A Delsarte–Yudin test of the 2-element subsets of 16 objects with all antipodes as a ground state of 1/r² on S¹⁴

N = 240 classical particles lie on the unit sphere in ℝ¹⁵, and r is the chord between two. The energy E sums 1/r² over all 28680 pairs, and E₀ is its minimum. The candidate is the vectors in ℝ¹⁶ with 2 entries 14 and 14 entries −2, normalized, in the hyperplane of zero sum, together with their negatives.

Bounds are rounded outwards (lower ones down, upper ones up). Unlike other decimals, differences from a bound (also as percentages) use its printed value, and shares of the slack are rounded so that they add up.

Each has squared length 448. Moving j of the positive entries, in C(2, j) C(14, j) ways, lowers the dot product by 256j, so the inner product of the unit vectors is 1 − (4/7)j. The negatives repeat each count with the opposite sign.

With t = x·y = 1 − r²/2, a pair has f(t) = 1/(2 − 2t). The zonal polynomials of S¹⁴ are P₁ = t, P₂ = (15t² − 1)/14, P₃ = (17t³ − 3t)/14, P₄ = (323t⁴ − 102t² + 3)/224, P₅ = (399t⁵ − 190t³ + 15t)/224, … Decimals are calculated from unrounded values, and then rounded.
t | partners n | f | P₂ | P₃ | P₄ | P₅
−1 | 1 | 1/4 | 1 | −1 | 1 | −1
−3/7 | 28 | 7/20 | 43/343 | −9/2401 | −363/16807 | 207/16807
−1/7 | 91 | 7/16 | −17/343 | 65/2401 | 79/16807 | −121/16807
1/7 | 91 | 7/12 | −17/343 | −65/2401 | 79/16807 | 121/16807
3/7 | 28 | 7/8 | 43/343 | 9/2401 | −363/16807 | −207/16807
So E/N = ½ Σ n f = 30587/480. The candidate's structure factors S_k = 1 + Σ n P_k are S₁ = 0, S₂ = 0, S₃ = 0, S₄ = 3952/2401, S₅ = 0, so it's a 3-design. Any configuration's S_k are sums of squares, and for h = Σ c_k P_k,
2E/N = 240c₀ − h(1) + Σ n (f − h) + Σ_(k≥1) c_k S_k.
A bound needs h ≤ f and c₁, c₂, … ≥ 0.

In an ideal 4-design, the 239 partners would have Σt = −1, Σt² = 15, Σt³ = −1, Σt⁴ = 31/17. Radau quadrature puts them at −1 and the roots of 17t² − 1, that is at −1, −0.2425, 0.2425, with weights 1, 119, 119. Let h touch f nearby. The divided differences of f at −1, −1/4, −1/4, 1/4, 1/4 are
order 0: 1/4, 2/5, 2/5, 2/3, 2/3
order 1: 1/5, 8/25, 8/15, 8/9
order 2: 4/25, 32/75, 32/45
order 3: 16/75, 128/225
order 4: 64/225
Newton's products expand as
t + 1 = 1 + P₁
(t + 1)(t + 1/4) = 19/60 + (5/4) P₁ + (14/15) P₂
(t + 1)(t + 1/4)² = 13/80 + (201/272) P₁ + (7/5) P₂ + (14/17) P₃
(t + 1)(t + 1/4)²(t − 1/4) = 47/5440 + (155/1088) P₁ + (357/760) P₂ + (35/34) P₃ + (224/323) P₄
So h = 41141/76500 + (2288/3825) P₁ + (4144/7125) P₂ + (1792/3825) P₃ + (14336/72675) P₄. The slack f − h = (64/225)(t + 1)(t + 1/4)²(t − 1/4)²/(1 − t) is nonnegative on [−1, 1). Hence E₀/N ≥ (240c₀ − h(1))/2 = (240 × 41141/76500 − 143/60)/2, and
63.343 ≤ E₀/N ≤ 63.723.

These bounds differ by 0.380, which is 38% of the 1.01 saved over random positions. Of the slack, 6.2% comes from t = −3/7, 4.5% from t = −1/7, 8.0% from t = 1/7, 38.5% from t = 3/7 and 42.8% from S₄. The candidate is not a ground state: numerical descent reaches a verified E/N ≤ 63.424, which is below the candidate's E/N by 0.299, or 79% of the gap. So 63.343 ≤ E₀/N ≤ 63.424.

Lower degrees give 59.5 (degree 1, contacts at −0.004), 61.4 (degree 2, contacts at −1, 0.059) and 63.23 (degree 3, contacts at −0.283, 0.221).